Ising model on the honeycomb lattice, with J₁, J₃, J₅ and h

The infinite honeycomb lattice consists of the integer points (x, y) with x − y not divisible by 3, with metric R² = x² + xy + y². Each site has a spin σ = ±1, and H = Σ J σᵢσⱼ − Σ h σᵢ, counting each pair once, with couplings labelled by symmetry class.

class | R² | example | pairs per site
1 | 1 | (1,0) to (0,1) | 3/2
3 | 4 | (−1,0) to (1,0) | 3/2
5 | 9 | (−2,0) to (1,0) | 3

Bound the ground-state energy per site, E₀, for (J₁, J₃, J₅, h) = (−6, 6, −1, 1), (2, −1, 1, 5), (−4, 1, 1, 1), (3, 1, 3, 1) and (5, 1, 1, 1).

With spatial averages M = ⟨σ⟩ and C = ⟨σᵢσⱼ⟩, the energy per site is E = (3/2)J₁C₁ + (3/2)J₃C₃ + 3J₅C₅ − hM. An inequality that holds in every state of a small cluster can be averaged over all the cluster's symmetry images. That makes it a linear constraint on these moments in any configuration, periodic or not. Below, a, b, c, … are the values on a cluster's sites, in order, and brackets give the classes of their pairs. Each step adds a constraint that the last optimum violates, and minimizes E again. The steps were picked from a wider search, with the final certificate known.

For (−6, 6, −1, 1), E = −M − 9C₁ + 9C₃ − 3C₅. Term by term, E ≥ −22 at the moments (M, C₁, C₃, C₅) = (1, 1, −1, 1).
On the pair a (−1,0), b (1,0) [in class 3], L₁ = ⟨(1−a)(1−b)⟩ = 1 − 2M + C₃ ≥ 0. It was −2 at the last optimum; now linear programming gives E ≥ −21 at (0, 1, −1, 1).
On the straight row a (−1,0), b (1,0), c (2,0) [bc in class 1; ab in 3; ac in 5], ⟨(a+b−c)²⟩ = 3 − 2C₁ + 2C₃ − 2C₅ ≥ 1, as the sum is odd, so L₂ = 1 − C₁ + C₃ − C₅ ≥ 0. It was −2; now E ≥ −15 at (0, 1, −1, −1).
On (0,1), (3,1), (0,4) [all pairs in class 5], (a+b+c)² ≥ 1 gives L₃ = 1 + 3C₅ ≥ 0. It was −2; now E ≥ −34/3 at (1/3, 1, −1/3, −1/3).
On a (0,2), b (0,1), c (1,0), d (2,0) [ab, bc, cd in 1; da in 3], one of a = b, b = c, c = d, d ≠ a must fail. Their failure rates obey 3(1 − C₁)/2 + (1 + C₃)/2 ≥ 1, or L₄ = 2 − 3C₁ + C₃ ≥ 0. It was −4/3; now E ≥ −11 at (0, 1/3, −1, −1/3).
The certificate is E + 11 = (1/2)L₁ + (33/4)L₂ + (7/4)L₃ + (1/4)L₄, in which no term is negative. From above, a search of periodic cells suggests σ = −1 only where x − y ≡ 1, 2 mod 6 (4-site cell). Per cell 2 of 6, 6 of 6 and 8 of 12 pairs are antiparallel, which matches the optimum, so E₀ = −11.
Relative to the ordering energy (a uniformly random configuration’s energy minus this one’s), 11, the gap went 100%, 91%, 36%, 3.0%, 0, and dropping one constraint reopens it to 9.1% (L₁), 36% (L₂) or 3.0% (L₄). Dropping just L₃ costs nothing. For general couplings the multipliers are h/2 on L₁, (3J₁ + 9J₃ − 3h)/4 on L₂, (J₁ + 3J₃ + 4J₅ − h)/4 on L₃ and (h − 3J₁ − 3J₃)/4 on L₄. Varying h alone, the proof holds for 0 ≤ h ≤ 8. Above 8 the structure is beaten by σ = +1 everywhere, with moments (1, 1, 1, 1).

For (2, −1, 1, 5), E = −5M + 3C₁ − (3/2)C₃ + 3C₅. With L₁ to L₄, E ≥ −21/2 at (1, −1, 1, −1/3).
On (−2,0), (1,0) [in class 5], L₅ = ⟨(1−a)(1−b)⟩ = 1 − 2M + C₅ ≥ 0. It was −4/3; now E ≥ −43/6 at (1/3, −1, 1, −1/3).
On (1,0), (0,1) [in class 1], L₆ = ⟨(1−a)(1−b)⟩ = 1 − 2M + C₁ ≥ 0. It was −2/3; now E ≥ −11/2 at (0, −1, 1, −1/3).
On the sites of L₂, (b+c−a)² ≥ 1 gives L₇ = 1 + C₁ − C₃ − C₅ ≥ 0. It was −2/3; now E ≥ −31/6 at (1/3, −1/3, 1, −1/3).
On a (1,−1), b (−1,0), c (1,0), d (2,0), e (0,1) [ac, cd, ce in 1; ab, ad, ae, be, de in a further class 2, with R² = 3; bc in 3; bd in 5], ⟨(2a−2b+3c+d+2e−1)²⟩ = 23 − 12M + 30C₁ − 12C₃ − 4C₅ ≥ 1, so L₈ = 11 − 6M + 15C₁ − 6C₃ − 2C₅ ≥ 0. It was −4/3; now E ≥ −49/10 at (1/3, −11/45, 1, −1/3).
On the sites of L₂, (a−b+c)² ≥ 1 gives L₉ = 1 − C₁ − C₃ + C₅ ≥ 0. It was −4/45; now E ≥ −205/42 at (1/3, −17/63, 59/63, −1/3).
On a (1,0), b (2,0), c (−1,1), d (0,1), e (0,2), add these lines, whose means follow the arrows:
  −(a + c + d + e) → −4M
  3de + ab + ad + cd → 6C₁
  −3be → −3C₃
  ac + ce − 2bd → 0, in class 2
Over 2⁵ states the least sum is −5, so L₁₀ = 5 − 4M + 6C₁ − 3C₃ ≥ 0. It was −16/21; now E ≥ −9/2 at (1/3, −1/3, 5/9, −1/3).
The certificate is E + 9/2 = (1/2)L₃ + (3/2)L₅ + (1/2)L₁₀. Take σ = −1 only at (0,−1), (5,0), (0,1), (2,1), (1,3), (1,5), with periods (3,3), (−3,6) (18-site 3×3 cell). Per cell 18 of 27, 6 of 27 and 36 of 54 pairs are antiparallel, which matches the optimum, so E₀ = −9/2.
Relative to the ordering energy, 9/2, the gap went 133%, 59%, 22%, 15%, 8.9%, 8.5%, 0, and dropping one constraint reopens it to 22% (L₃), 6.3% (L₅) or 8.5% (L₁₀). The simpler choice of σ = −1 only at (0,1), (2,1), with periods (2,2), (−2,4) (8-site 2×2 cell) has moments (1/2, 0, 1, 0), so the certificate's nonzero term is L₃ = 1, and it lies (1/2)·1 = 1/2 above the lower bound.

For (−4, 1, 1, 1), E = −M − 6C₁ + (3/2)C₃ + 3C₅. With L₁ to L₁₀, E ≥ −16/3 at (1/3, 2/3, 0, −1/3).
On (1,0), (2,0), (0,1) [ab, ac in 1; bc in 2], (b+c−a)² ≥ 1 gives 1 − 2C₁ + C₂ ≥ 0. On the centred triangle a (−1,0), b (2,0), c (0,1), d (−1,3) [ac, bc, cd in 2; ab, ad, bd in 5], ⟨(a+b−c+d−1)²⟩ = 5 − 4M + 6C₅ − 6C₂ ≥ 1, so 2 − 2M + 3C₅ − 3C₂ ≥ 0. Adding these two with weights 3 and 1 cancels C₂ and leaves L₁₁ = 5 − 2M − 6C₁ + 3C₅ ≥ 0. It was −2/3; now E ≥ −31/6 at (1/3, 5/9, −1/3, −1/3).
The certificate is E + 31/6 = (2/3)L₃ + (3/2)L₄ + (1/4)L₅ + (1/4)L₁₁. Take σ = −1 only where x − y ≡ 1, 2 mod 9 (6-site cell). Per cell 2 of 9, 6 of 9 and 12 of 18 pairs are antiparallel, which matches the optimum, so E₀ = −31/6.
Relative to the ordering energy, 31/6, the gap went 3.2%, 0, and dropping one constraint reopens it to 26% (L₃), 26% (L₄) or 3.2% (L₁₁). Dropping just L₅ costs nothing. For general couplings the multipliers are (J₁ + 3J₃ + 6J₅ − h)/6 on L₃, 3J₃/2 on L₄, (J₁ + 3J₃ + 2h)/4 on L₅ and (−J₁ − 3J₃)/4 on L₁₁. Varying h alone, the proof holds for 1/2 ≤ h ≤ 5. Below 1/2 the structure is beaten by σ = −1 only where x − y ≡ 1, 2, 4, 5 mod 12 (8-site cell), with moments (0, 2/3, 0, −1/3). Above 5 it is beaten by σ = +1 everywhere, with moments (1, 1, 1, 1).

For (3, 1, 3, 1), E = −M + (9/2)C₁ + (3/2)C₃ + 9C₅. With L₁ to L₁₁, E ≥ −9 at (0, −1, −1, −1/3).
On the sites of L₂, (a+b+c)² ≥ 1 gives L₁₂ = 1 + C₁ + C₃ + C₅ ≥ 0. It was −4/3; now E ≥ −169/27 at (4/27, −19/27, 1/27, −1/3).
On a (0,2), b (2,0), c (1,0), d (0,1) [bc, cd, da in 1; ab in 3], one of a = b, b ≠ c, c ≠ d, d ≠ a must fail. Their failure rates obey (1 − C₃)/2 + 3(1 + C₁)/2 ≥ 1, or L₁₃ = 2 + 3C₁ − C₃ ≥ 0. It was −4/27; now E ≥ −37/6 at (1/6, −2/3, 0, −1/3).
On a (1,0), b (4,0), c (0,1), d (3,1), e (1,2), f (1,3), g (0,4), add:
  −(b + d + f + g) → −4M
  3fg + 2(bd + ef) + ac → 8C₁
  df − ae → 0, in class 3
  ab + bf + cd + cg + dg → 5C₅
  2eg − (ce + de) → 0, in class 2
  ad − be → 0, in a further class 4, with R² = 7
Over 2⁷ states the least sum is −7, so L₁₄ = 7 − 4M + 8C₁ + 5C₅ ≥ 0. It was −2/3; now E ≥ −6 at (0, −2/3, 0, −1/3).
The certificate is E + 6 = 2L₃ + (7/4)L₁₂ + (1/4)L₁₃ + (1/4)L₁₄. Take σ = −1 only where x − y ≡ 1, 4, 8, 11 mod 12 (8-site cell). Per cell 10 of 12, 6 of 12 and 16 of 24 pairs are antiparallel, which matches the optimum, so E₀ = −6.
Relative to the ordering energy, 6, the gap went 50%, 4.3%, 2.8%, 0, and dropping one constraint reopens it to 67% (L₃), 39% (L₁₂), 3.1% (L₁₃) or 2.8% (L₁₄). As C₁ = −2/3 − (1/12)L₃ + (1/4)L₁₂ + (1/4)L₁₃, any configuration within ε of E₀ has −2/3 − (1/24)ε ≤ C₁ ≤ −2/3 + ε.

For (5, 1, 1, 1), E = −M + (15/2)C₁ + (3/2)C₃ + 3C₅. With L₁ to L₁₄, E ≥ −43/7 at (1/7, −5/7, −1/7, −1/7).
On a (2,−3), b (0,−2), c (2,−2), d (0,−1), e (1,−1), f (3,−1), g (4,−1), k (1,0), l (2,0), m (−1,1), o (0,1), p (2,1), r (3,1), s (−2,2), t (0,2), u (−1,3), add:
  −2(a + b + c + d + f + g + m + p + r + s + t + u) − 6(e + k + l + o) → −48M
  6(ek + kl + ko) + 5(ac + bd + ce + de + fg + fl + lp + mo + ms + ot + pr + tu) → 78C₁
  −2(ad + bc + fr + gp + mu + st) → −12C₃
  2(al + bo + eg + es + lu + or) + cm + cp + df + dt + ft + mp → 18C₅
  2(ae + be + el + eo + gl + lo + lr + os + ou) + ck + dk + fk + km + kp + kt − 4(ab + cf + dm + gr + pt + su) → 0, in class 2
  ak + bk + gk + kr + ks + ku − (co + dl + ep + et + fo + lm) → 0, in class 4
  2(ag + bs + ru) − 2(ct + dp + fm) → 0, in a further class 6, with R² = 12
Over 2¹⁶ states the least sum is −60, so L₁₅ = 10 − 8M + 13C₁ − 2C₃ + 3C₅ ≥ 0. It was −4/7; now E ≥ −55/9 at (1/9, −7/9, −1/3, 1/9).
The certificate is E + 55/9 = (5/18)L₆ + (17/6)L₁₂ + (11/9)L₁₃ + (1/18)L₁₅. Take σ = −1 only where x − y ≡ 2 mod 3 (2-site cell). Per cell 3 of 3, 3 of 3 and 0 of 6 pairs are antiparallel, and the moments are (0, −1, −1, 1), so −55/9 ≤ E₀ ≤ −6. The gap, (1/18)·2 = 1/9, comes from L₁₅ = 2. The search did not close it.
Relative to the ordering energy, 6, the gap went 2.4%, 1.9%, and dropping one constraint widens it to 2.4% (L₆), 56% (L₁₂), 19% (L₁₃) or 2.4% (L₁₅).

The searches whose results were kept took 1 s.